# A lower bound on the energy of every unrestricted Hartree–Fock determinant with a given spin projection: 7 electrons in 5 orbitals of ClO at 1.36 Å

ClO, with its nuclei 1.36 Å apart along z. We keep 7 electrons in 5 localized ROHF/cc-pVTZ orbitals of the doublet, and freeze the other 18. Filled in the mean field: 1 = σ(Cl–O), 2 = πy(Cl–O), 3 = px(O). Half filled: 4 = πy*(Cl–O). Empty: 5 = σ*(Cl–O).

H = Σ h_pq E_pq + ½ Σ (pq|rs) (E_pq E_rs − δ_qr E_ps), where E_pq = a†_p↑ a_q↑ + a†_p↓ a_q↓. It is defined by these rounded integrals, in units of 5 millihartree, with h_pq = h_qp and (pq|rs) = (qp|rs) = (rs|pq). Any others are zero.
h11 = −1022, h22 = −699, h33 = −824, h44 = −711, h55 = −649, h15 = 104, h24 = 129
(11|11) = 180, (11|22) = 111, (11|33) = 135, (11|44) = 115, (11|55) = 134, (22|22) = 99, (22|33) = 91, (22|44) = 95, (22|55) = 98, (33|33) = 156, (33|44) = 116, (33|55) = 110, (44|44) = 112, (44|55) = 102, (55|55) = 116
(12|12) = 11, (13|13) = 13, (14|14) = 7, (15|15) = 30, (23|23) = 3, (24|24) = 28, (25|25) = 6, (34|34) = 5, (35|35) = 6, (45|45) = 5
(11|15) = −23, (11|24) = −23, (22|15) = −1, (22|24) = −1, (33|15) = −33, (33|24) = −35, (44|15) = −19, (44|24) = −22, (55|15) = −13, (55|24) = −10
(12|14) = −6, (12|25) = 2, (12|45) = 6, (13|35) = −6, (14|25) = 3, (14|45) = −4, (15|24) = 21, (23|34) = −3

Proved bounds are rounded outwards, and the gaps between them come from the printed numbers. Means, estimates and other approximate numbers below are rounded one at a time, so a list of them can miss its exact total in the last digit, and one that shows as zero may just be small.

Let E be the lowest energy of any single determinant with four up and three down electrons, whose orbitals are real combinations of these and may differ between the spins. A self-consistent field calculation finds only a stationary point. The aim is to prove how far below it the global minimum can be.

## The energy as a quadratic polynomial

A determinant is described by a density matrix γ for each spin, which is symmetric, has γ² = γ, and has the number of electrons as its trace. The mean-field determinant |222↑0⟩ has the energy −3460. If δ↑ and δ↓ are the changes in γ from it, and δ is their sum, the energy changes by exactly
Σ_σ tr F_σ δ_σ + ½ Σ (pq|rs) δ_pq δ_rs − ½ Σ_σ Σ (pr|qs) δ_σpq δ_σrs.
Its Fock matrix F_σpq = h_pq + Σ (pq|rs)(γ↑ + γ↓)_rs − Σ (pr|qs) γ_σrs is
for spin up: F11 = −266, F22 = −143, F33 = −121, F44 = −99, F55 = 90, F15 = 2, F24 = 21
for spin down: F11 = −259, F22 = −115, F33 = −116, F44 = 13, F55 = 95, F15 = −2, F24 = −1
The exchange term makes this polynomial non-convex. But we may add Σ_σ tr Λ_σ (γ_σ² − γ_σ) for any symmetric matrices Λ, as that is zero for every determinant. It adds tr Λ δ² to the quadratic part. If that makes it positive definite, completing the square gives a lower bound. We settle for the first such bound that comes within 2 millihartree of our upper bound, if one does.

## The natural multipliers

To cancel the linear terms among the filled orbitals and among the empty ones, take Λ = γ (μ − F) γ + (1 − γ)(F − μ)(1 − γ), where μ is free because the trace of δ_σ is zero. That leaves only the elements of F between filled and empty orbitals, which vanish at a stationary point. Choose μ to make the quadratic part as positive as possible:
for spin up, μ = 57: Λ11 = 323, Λ22 = 200, Λ33 = 178, Λ44 = 156, Λ55 = 33, Λ24 = −21
for spin down, μ = −40: Λ11 = 219, Λ22 = 75, Λ33 = 76, Λ44 = 53, Λ55 = 135

Two kinds of change are most likely to make the quadratic part negative, because they move the two spins oppositely and so cost no Coulomb energy. Let Δ = F_aa − F_ii, averaged over the spins that move. Rotating a filled orbital i towards an empty one a, with δ↑_ia = −δ↓_ia = x, gives 2x² (Δ − (ii|aa) − (ia|ia)). Moving occupation, with δ↑_aa = −δ↑_ii = −δ↓_aa = δ↓_ii = x, gives 2x² (Δ − ½ (ii|ii) − ½ (aa|aa) + (ia|ia)). When only one spin can move, either kind gives x² (Δ − (ii|aa) + (ia|ia)).

| i → a | Δ | bracket for rotating | bracket for moving occupation |
| --- | --- | --- | --- |
| 1 → 4, down only | 272 | 164 | 164 |
| 1 → 5 | 355 | 191 | 237 |
| 2 → 4, down only | 128 | 61 | 61 |
| 2 → 5 | 221.5 | 117.5 | 120 |
| 3 → 4, down only | 129 | 18 | 18 |
| 3 → 5 | 211 | 95 | 81 |
| 4 → 5, up only | 189 | 92 | 92 |

Here the quadratic part isn't positive. Its lowest eigenvalue, for tr δ↑² + tr δ↓² = 1, is about −1.1. For example, with the nonzero elements
δ↑44 = −1, δ↑55 = 1, δ↑24 = 1, δ↓11 = −1, δ↓22 = 1, δ↓33 = −10, δ↓44 = 10, δ↓24 = −6
it is −89. Either there is a lower determinant, or these multipliers are too weak to show that there isn't.

Going downhill numerically from 40 random starts finds nothing that is even a millihartree lower.

## Using the limits on the occupations

So far nothing says directly that each occupation lies between 0 and 1. The term (pp|pp) δ↑_pp δ↓_pp can then be negative even for a filled or an empty orbital, by taking one spin's occupation outside that range. But γ↑_pp γ↓_pp and (1 − γ↑_pp)(1 − γ↓_pp) are nonnegative, so we may subtract multiples of them, which cancels part of that term. Tuning for the most positive quadratic part, with a penalty on large multiples, finds no product of occupations worth subtracting here.

## Tuning all the multipliers

Large enough multipliers always make the quadratic part positive, but they leave a linear term, and completing the square then costs something. Tuning all the multipliers numerically for the best bound, with a safety margin so that the quadratic part stays positive when they are rounded, gives
for spin up: Λ11 = 323.3, Λ22 = 200.2, Λ33 = 178.4, Λ44 = 156.3, Λ55 = 32.8, Λ24 = −21.9
for spin down: Λ11 = 219.1, Λ22 = 75.1, Λ33 = 76.7, Λ44 = 53.4, Λ55 = 134.9, Λ24 = −2.3
with no products of occupations subtracted.

An exact Cholesky factorization shows that the quadratic part is positive definite on traceless δ↑ and δ↓. Its lowest eigenvalue, for tr δ↑² + tr δ↓² = 1, is about 0.53. Completing the square on the linear terms that remain puts the polynomial's minimum at most 0.07 below −3460, so E ≥ −3460.07.

## What correlation adds

Let E′ be the lowest energy of any state of 7 electrons.

H is small enough to diagonalize numerically, so we use the ground state and its energy to choose a short trial state, allowing up to six configurations and 20 determinants in all. For an upper bound, mix these configurations, where |222↑0⟩ means a†_1↑ a†_1↓ a†_2↑ a†_2↓ a†_3↑ a†_3↓ a†_4↑ acting on the vacuum, and so on:
φ1 = |222↑0⟩
φ2 = |↑↑22↓⟩ − |↓↑22↑⟩
φ3 = |022↑2⟩
The determinant |222↑0⟩ has the energy −2·1022 − 2·699 − 2·824 − 711 + 180 + 99 + 156 + 4·111 + 4·135 + 2·115 + 4·91 + 2·95 + 2·116 − 2·11 − 2·13 − 7 − 2·3 − 28 − 5 = −3460. By the Slater–Condon rules, the lower triangle of ⟨φi|H + 3460|φj⟩ is
φ1: 0
φ2: 39, 681
φ3: 30, 36, 530
Take ψ′ = 20 φ1 − φ2 − φ3. Then ⟨ψ′|H + 3460|ψ′⟩ = −1477 and ⟨ψ′|ψ′⟩ = 403, so E′ ≤ −3460 − 1477/403 ≤ −3463.66.

So no such determinant comes within 3.59 of the true energy.

## Result

So −3460.07 ≤ E ≤ −3460.00 is proved for this Hamiltonian. No such determinant is more than 0.07 below the mean-field one.

# The same method for 7 electrons in 5 orbitals of ClO at 1.54 Å

ClO, with its nuclei 1.54 Å apart along z. We keep 7 electrons in 5 localized ROHF/cc-pVTZ orbitals of the doublet, and freeze the other 18. Filled in the mean field: 1 = σ(Cl–O), 2 = py(Cl), 3 = px(O). Half filled: 4 = py(O). Empty: 5 = σ*(Cl–O).

H = Σ h_pq E_pq + ½ Σ (pq|rs) (E_pq E_rs − δ_qr E_ps), where E_pq = a†_p↑ a_q↑ + a†_p↓ a_q↓. It is defined by these rounded integrals, in units of 5 millihartree, with h_pq = h_qp and (pq|rs) = (qp|rs) = (rs|pq). Any others are zero.
h11 = −901, h22 = −600, h33 = −786, h44 = −752, h55 = −646, h15 = 100, h24 = −93
(11|11) = 157, (11|22) = 93, (11|33) = 124, (11|44) = 119, (11|55) = 125, (22|22) = 100, (22|33) = 70, (22|44) = 76, (22|55) = 89, (33|33) = 157, (33|44) = 134, (33|55) = 107, (44|44) = 142, (44|55) = 105, (55|55) = 112
(12|12) = 6, (13|13) = 9, (14|14) = 7, (15|15) = 33, (23|23) = 1, (24|24) = 15, (25|25) = 5, (34|34) = 7, (35|35) = 5, (45|45) = 5
(11|15) = −20, (11|24) = 15, (22|15) = 10, (22|24) = −9, (33|15) = −37, (33|24) = 26, (44|15) = −32, (44|24) = 26, (55|15) = −12, (55|24) = 8
(12|14) = 4, (12|25) = 3, (12|45) = −4, (13|35) = −6, (14|25) = −1, (14|45) = −5, (15|24) = −16, (23|34) = 2

Let E be the lowest energy of any single determinant with four up and three down electrons, whose orbitals are real combinations of these and may differ between the spins.

## The energy as a quadratic polynomial

The mean-field determinant |222↑0⟩ has the energy −3167.
Its Fock matrix F_σpq = h_pq + Σ (pq|rs)(γ↑ + γ↓)_rs − Σ (pr|qs) γ_σrs is
for spin up: F11 = −213, F22 = −120, F33 = −124, F44 = −123, F55 = 53, F15 = 2, F24 = −26
for spin down: F11 = −206, F22 = −105, F33 = −117, F44 = 19, F55 = 58, F15 = −3

## The natural multipliers

Choose μ to make the quadratic part as positive as possible:
for spin up, μ = 25: Λ11 = 238, Λ22 = 145, Λ33 = 149, Λ44 = 148, Λ55 = 28, Λ24 = 26
for spin down, μ = −48: Λ11 = 158, Λ22 = 57, Λ33 = 69, Λ44 = 67, Λ55 = 106

| i → a | Δ | bracket for rotating | bracket for moving occupation |
| --- | --- | --- | --- |
| 1 → 4, down only | 225 | 113 | 113 |
| 1 → 5 | 265 | 107 | 163.5 |
| 2 → 4, down only | 124 | 63 | 63 |
| 2 → 5 | 168 | 74 | 67 |
| 3 → 4, down only | 136 | 9 | 9 |
| 3 → 5 | 176 | 64 | 46.5 |
| 4 → 5, up only | 176 | 76 | 76 |

Here the quadratic part isn't positive. Its lowest eigenvalue, for tr δ↑² + tr δ↓² = 1, is about −1.4. For example, with the nonzero elements
δ↓23 = 1, δ↓34 = 2
it is −3. Either there is a lower determinant, or these multipliers are too weak to show that there isn't.

Going downhill numerically from 40 random starts finds nothing that is even a millihartree lower.

## Using the limits on the occupations

Tuning for the most positive quadratic part, with a penalty on large multiples, and then rounding, subtract
2(1 − γ↑33)(1 − γ↓33)

With the same rule for Λ about this determinant, the best choice is μ = 22 for spin up and μ = −48 for spin down.

The quadratic part's lowest eigenvalue is then about −1.4, which isn't enough.

## Tuning all the multipliers

Tuning all the multipliers numerically for the best bound, with a safety margin so that the quadratic part stays positive when they are rounded, gives
for spin up: Λ11 = 235, Λ22 = 141.5, Λ33 = 146, Λ44 = 145, Λ55 = 30.9, Λ24 = 26.1
for spin down: Λ11 = 157.8, Λ22 = 57.4, Λ33 = 69.3, Λ44 = 66.7, Λ55 = 106.2, Λ24 = 5.3
and, in place of any earlier ones, the nonnegative products to subtract are 2.6(1 − γ↑33)(1 − γ↓33).

An exact Cholesky factorization shows that the quadratic part is positive definite on traceless δ↑ and δ↓. Its lowest eigenvalue, for tr δ↑² + tr δ↓² = 1, is about 0.56. Completing the square on the linear terms that remain puts the polynomial's minimum at most 0.13 below −3167, so E ≥ −3167.13.

## What correlation adds

Let E′ be the lowest energy of any state of 7 electrons.

H is small enough to diagonalize numerically, so we use the ground state and its energy to choose a short trial state, allowing up to six configurations and 20 determinants in all. For an upper bound, mix these configurations, where |222↑0⟩ means a†_1↑ a†_1↓ a†_2↑ a†_2↓ a†_3↑ a†_3↓ a†_4↑ acting on the vacuum, and so on:
φ1 = |222↑0⟩
φ2 = |022↑2⟩
φ3 = |↑↑22↓⟩ − |↓↑22↑⟩
φ4 = |2↑220⟩
The determinant |222↑0⟩ has the energy −2·901 − 2·600 − 2·786 − 752 + 157 + 100 + 157 + 4·93 + 4·124 + 2·119 + 4·70 + 2·76 + 2·134 − 2·6 − 2·9 − 7 − 2·1 − 15 − 7 = −3167. By the Slater–Condon rules, the lower triangle of ⟨φi|H + 3167|φj⟩ is
φ1: 0
φ2: 33, 365
φ3: −31, −28, 519
φ4: 0, 0, 77, 63
Take ψ′ = 50 φ1 − 4 φ2 + 3 φ3 − 4 φ4. Then ⟨ψ′|H + 3167|ψ′⟩ = −12157 and ⟨ψ′|ψ′⟩ = 2550, so E′ ≤ −3167 − 12157/2550 ≤ −3171.76.

So no such determinant comes within 4.63 of the true energy.

## Result

So −3167.13 ≤ E ≤ −3167.00 is proved for this Hamiltonian. No such determinant is more than 0.13 below the mean-field one.

# The same method for 7 electrons in 5 orbitals of ClO at 2.15 Å

ClO, with its nuclei 2.15 Å apart along z. We keep 7 electrons in 5 localized ROHF/cc-pVTZ orbitals of the doublet, and freeze the other 18. Filled in the mean field: 1 = σ(Cl–O), 2 = py(Cl), 3 = px(O). Half filled: 4 = py(O). Empty: 5 = σ*(Cl–O).

H = Σ h_pq E_pq + ½ Σ (pq|rs) (E_pq E_rs − δ_qr E_ps), where E_pq = a†_p↑ a_q↑ + a†_p↓ a_q↓. It is defined by these rounded integrals, in units of 5 millihartree, with h_pq = h_qp and (pq|rs) = (qp|rs) = (rs|pq). Any others are zero.
h11 = −658, h22 = −489, h33 = −711, h44 = −718, h55 = −607, h15 = 100, h24 = −22
(11|11) = 104, (11|22) = 73, (11|33) = 100, (11|44) = 101, (11|55) = 99, (22|22) = 106, (22|33) = 47, (22|44) = 47, (22|55) = 74, (33|33) = 160, (33|44) = 147, (33|55) = 100, (44|44) = 166, (44|55) = 102, (55|55) = 100
(12|12) = 3, (13|13) = 4, (14|14) = 4, (15|15) = 38, (24|24) = 1, (25|25) = 4, (34|34) = 8, (35|35) = 4, (45|45) = 5
(11|15) = −13, (11|24) = 2, (22|15) = 22, (22|24) = −5, (33|15) = −45, (33|24) = 7, (44|15) = −46, (44|24) = 9, (55|15) = −13, (55|24) = 2
(12|14) = 1, (12|25) = 3, (12|45) = −1, (13|35) = −4, (14|45) = −4, (15|24) = −5, (23|34) = 1

Let E be the lowest energy of any single determinant with four up and three down electrons, whose orbitals are real combinations of these and may differ between the spins.

## The energy as a quadratic polynomial

The mean-field determinant |222↑0⟩ has the energy −2621.
Its Fock matrix F_σpq = h_pq + Σ (pq|rs)(γ↑ + γ↓)_rs − Σ (pr|qs) γ_σrs is
for spin up: F11 = −118, F22 = −100, F33 = −122, F44 = −141, F55 = −10, F24 = −11
for spin down: F11 = −114, F22 = −99, F33 = −114, F44 = 25, F55 = −5, F15 = −4, F24 = −2

## The natural multipliers

Choose μ to make the quadratic part as positive as possible:
for spin up, μ = −46: Λ11 = 72, Λ22 = 54, Λ33 = 76, Λ44 = 95, Λ55 = 36, Λ24 = 11
for spin down, μ = −47: Λ11 = 67, Λ22 = 52, Λ33 = 67, Λ44 = 72, Λ55 = 42

| i → a | Δ | bracket for rotating | bracket for moving occupation |
| --- | --- | --- | --- |
| 1 → 4, down only | 139 | 42 | 42 |
| 1 → 5 | 108.5 | −28.5 | 44.5 |
| 2 → 4, down only | 124 | 78 | 78 |
| 2 → 5 | 92 | 14 | −7 |
| 3 → 4, down only | 139 | 0 | 0 |
| 3 → 5 | 110.5 | 6.5 | −15.5 |
| 4 → 5, up only | 131 | 34 | 34 |

Here the quadratic part isn't positive. Its lowest eigenvalue, for tr δ↑² + tr δ↓² = 1, is about −21. For example, with the nonzero elements
δ↑22 = −1, δ↑33 = −1, δ↑55 = 2, δ↑15 = −1, δ↓22 = 1, δ↓33 = 1, δ↓44 = 1, δ↓55 = −3, δ↓15 = 1
it is −254. Either there is a lower determinant, or these multipliers are too weak to show that there isn't.

## A lower determinant

Going downhill numerically from 40 random starts, and keeping the lowest result, leads to these orbitals, as unnormalized combinations of orbitals 1 to 5:
for spin up: (1, 0, 0, 0, −0.48), (0, 1, 0, 0, 0), (0, 0, 1, 0, 0) and (0, 0, 0, 1, 0)
for spin down: (1, 0, 0, 0, 0.51), (0, 1, 0, 0.02, 0) and (0, 0, 1, 0, 0)
Its occupations are about (1.61, 2.00, 2.00, 1.00, 0.39), and its mean of S² is about 1.38. Evaluating its energy exactly gives E ≤ −2629.32, which is about 8.32 below the mean field.

Its Fock matrix, which the working uses unrounded, has these elements, apart from any that round to zero:
for spin up: F11 = −118, F22 = −97, F33 = −126.1, F44 = −144.9, F55 = −31.6, F15 = 54.3, F24 = −11.3
for spin down: F11 = −92.2, F22 = −100.6, F33 = −111.8, F44 = 27.1, F55 = −7.2, F15 = −58.5, F24 = −2.5

With the same rule for Λ about this determinant, the best choice is μ = −46 for spin up and μ = −42 for spin down.

The quadratic part's lowest eigenvalue is then about −5.5, which isn't enough.

## Using the limits on the occupations

Tuning for the most positive quadratic part, with a penalty on large multiples, and then rounding, subtract
8(1 − γ↑22)(1 − γ↓22) + 9(1 − γ↑33)(1 − γ↓33) + 2 γ↑55 γ↓55

With the same rule for Λ about this determinant, the best choice is μ = −46 for spin up and μ = −44 for spin down.

The quadratic part's lowest eigenvalue is then about −4.1, which isn't enough.

## Tuning all the multipliers

Tuning all the multipliers numerically for the best bound, with a safety margin so that the quadratic part stays positive when they are rounded, gives
for spin up: Λ11 = 91.8, Λ22 = 42.4, Λ33 = 83.7, Λ44 = 87.7, Λ55 = 55.6, Λ15 = −10.2, Λ24 = 8.2
for spin down: Λ11 = 78.5, Λ22 = 47.7, Λ33 = 71.1, Λ44 = 76.6, Λ55 = 63.3, Λ15 = −6, Λ24 = 7.3
and, in place of any earlier ones, the nonnegative products to subtract are 4.3(1 − γ↑11)(1 − γ↓11) + 44.3(1 − γ↑22)(1 − γ↓22) + 6.5(1 − γ↑33)(1 − γ↓33).

An exact Cholesky factorization shows that the quadratic part is positive definite on traceless δ↑ and δ↓. Its lowest eigenvalue, for tr δ↑² + tr δ↓² = 1, is about 0.30. Completing the square on the linear terms that remain puts the polynomial's minimum at most 3.85 below −2629.32, so E ≥ −2633.17.

That leaves room for a lower determinant, so we try 260 more random starts, but they do no better than the first 40.

## What correlation adds

Let E′ be the lowest energy of any state of 7 electrons.

H is small enough to diagonalize numerically, so we use the ground state and its energy to choose a short trial state, allowing up to six configurations and 20 determinants in all. For an upper bound, mix these configurations, where |222↑0⟩ means a†_1↑ a†_1↓ a†_2↑ a†_2↓ a†_3↑ a†_3↓ a†_4↑ acting on the vacuum, and so on:
φ1 = |222↑0⟩
φ2 = |022↑2⟩
φ3 = |↑22↑↓⟩ − 2|↑22↓↑⟩ + |↓22↑↑⟩
φ4 = |↑↑22↓⟩ − |↓↑22↑⟩
φ5 = |2↑220⟩
φ6 = |0↑222⟩
The determinant |222↑0⟩ has the energy −2·658 − 2·489 − 2·711 − 718 + 104 + 106 + 160 + 4·73 + 4·100 + 2·101 + 4·47 + 2·47 + 2·147 − 2·3 − 2·4 − 4 − 1 − 8 = −2621. By the Slater–Condon rules, the lower triangle of ⟨φi|H + 2621|φj⟩ is
φ1: 0
φ2: 38, 101
φ3: 12, −12, 111
φ4: −10, −9, −3, 327
φ5: 2, 0, 3, 133, 78
φ6: 0, 1, 0, 133, 38, 179
Take ψ′ = 50 φ1 − 17 φ2 − 4 φ3 + 3 φ4 − 5 φ5 − φ6. Then ⟨ψ′|H + 2621|ψ′⟩ = −42259 and ⟨ψ′|ψ′⟩ = 2929, so E′ ≤ −2621 − 42259/2929 ≤ −2635.42.

So no such determinant comes within 2.25 of the true energy.

## Result

So −2633.17 ≤ E ≤ −2629.32 is proved for this Hamiltonian. No such determinant is more than 3.85 below the one that was found.